Exactly solvable pieces for the spin-1/2 Heisenberg model on the doubled simple cubic lattice, J = (1, 1)

Spins 1/2 sit on the infinite doubled simple cubic lattice (two copies, or layers, joined site by site). Its 3D cell has two sites (A1, A2), and A1(1,0,0) is A1 shifted by (1,0,0) cells. Each cell's seven bonds form two symmetry classes:
class 1, J₁ = 1: A1–A1(1,0,0), A1–A1(0,1,0), A1–A1(0,0,1), A2–A2(1,0,0), A2–A2(0,1,0), A2–A2(0,0,1) (in a layer, making separate nets)
class 2, J₂ = 1: A1–A2 (rungs, making dimers)
H = Σ J Sᵢ·Sⱼ counts each bond once, with ħ = 1. Bound the ground-state energy per site, e.

Decimal bounds are rounded outwards (lower ones down, upper ones up). Gaps and percentages come from the printed numbers.

Let cₖ be the mean of ⟨S·S⟩ over class k. The classes have 3 and 1/2 bonds per site, so e = 3c₁ + (1/2)c₂. An operator inequality on a small piece, averaged over its symmetry copies, constrains c₁ and c₂ in any state. Minimizing e under such constraints gives a lower bound. A piece's sites are numbered as listed, and a sum of spins shares its letter with its quantum number.

Single bonds allow −3/4 ≤ c₁, c₂ ≤ 1/4, so e ≥ −21/8, with the optimum c = (−3/4, −3/4).

Stars.
(a) On the seven-arm star {A1, A2, A1(1,0,0), A1(−1,0,0), A1(0,1,0), A1(0,−1,0), A1(0,0,1), A1(0,0,−1)}, K = S₂+…+S₈ and T = S₁+K give S₁·K = (1/2)T(T+1) − (1/2)K(K+1) − 3/8, with minimum −9/4 at (K, T) = (7/2, 3) (next −7/4 at (5/2, 2), then −5/4 at (3/2, 1)). Its bonds 1–3, 1–4, 1–5, 1–6, 1–7, 1–8 (class 1) and 1–2 (class 2) give 6c₁ + c₂ ≥ −9/4, which the last optimum's −21/4 violates.
By (a), e = (1/2)(6c₁ + c₂) ≥ −9/8, now at c = (−1/3, −1/4).

Complete multipartite pieces.
(b) On the square {A1, A2(1,0,0), A2, A1(1,0,0)} (opposite corners first), K = S₁+S₂, L = S₃+S₄ and T = K+L give K·L = (1/2)T(T+1) − (1/2)L(L+1) − (1/2)K(K+1), with minimum −2 at (K, L, T) = (1, 1, 0) (next −1 at (1, 1, 1)). Its bonds 1–4, 2–3 (class 1) and 1–3, 2–4 (class 2) give 2c₁ + 2c₂ ≥ −2, which the last optimum's −7/6 satisfies.
They gain nothing, as c = (−1/3, −1/4) still satisfies both inequalities kept for these pieces. The other is 4c₁ ≥ −2, from equal weights on the square {A1, A1(1,1,0), A1(1,0,0), A1(0,1,0)} (opposite corners first).

Trial states give upper bounds.
Put A2 down and A1 up, reversing with each step along the first, second or third axis. Then 6 of 6 and 1 of 1 bonds are antiparallel, so c = (−1/4, −1/4) and e ≤ −7/8 = −0.875.
On each antiparallel bond, with i up and j down, now apply exp(−2iθ SˣᵢSʸⱼ), and write s = sin θ, u = cos θ. These gates commute, and a partner of spin S shortens a site's mean spin by u^(2S). Summing 2S over a site's partners gives m = 7. With g = uᵐ⁻¹, a gated bond's ⟨S·S⟩ is multiplied by gᵢgⱼ + s(gᵢ + gⱼ):
  c₁ = −(1/4)u¹² − (1/2)su⁶
  c₂ = −(1/4)u¹² − (1/2)su⁶
At s = 0.15, c ≈ (−0.288143, −0.288143) and e ≤ −1.0085.

Each row keeps the pieces above it, except in the last column. Gaps run from the exact fractions above to the −1.0085 of the gated state, relative to its magnitude.
pieces added | inequalities kept for these pieces (the strongest for each left side) | e ≥ | gap | e ≥ from these and single bonds
single bonds | 4 | −2.6250 | 160% | −2.6250
stars | 5 | −1.1250 | 12% | −1.1250
complete multipartite pieces | 2 | −1.1250 | 12% | −1.7500
The last column also rests on:
  for complete multipartite pieces, e = (1/4)(2c₁ + 2c₂) + (5/8)(4c₁) ≥ −1/2 − 5/4 = −7/4
Of the inequalities kept in all rows together, four aren't printed above, as no bound in the table needs them.

So −1.1250 ≤ e ≤ −1.0085. With e ≤ −1.0085, single bonds and the lettered inequalities force −0.417 ≤ c₁ ≤ −0.211.

Varying J₂ alone also uses:
  6c₁ ≥ −2, from equal weights on the six-arm star {A1, A1(1,0,0), A1(−1,0,0), A1(0,1,0), A1(0,−1,0), A1(0,0,1), A1(0,0,−1)}
The bound is then a broken line:
J₂ | optimal c | e ≥
0 to 1 | (−1/3, −1/4) | −1 − (1/8)J₂
1 to 2 | (−1/4, −3/4) | −3/4 − (3/8)J₂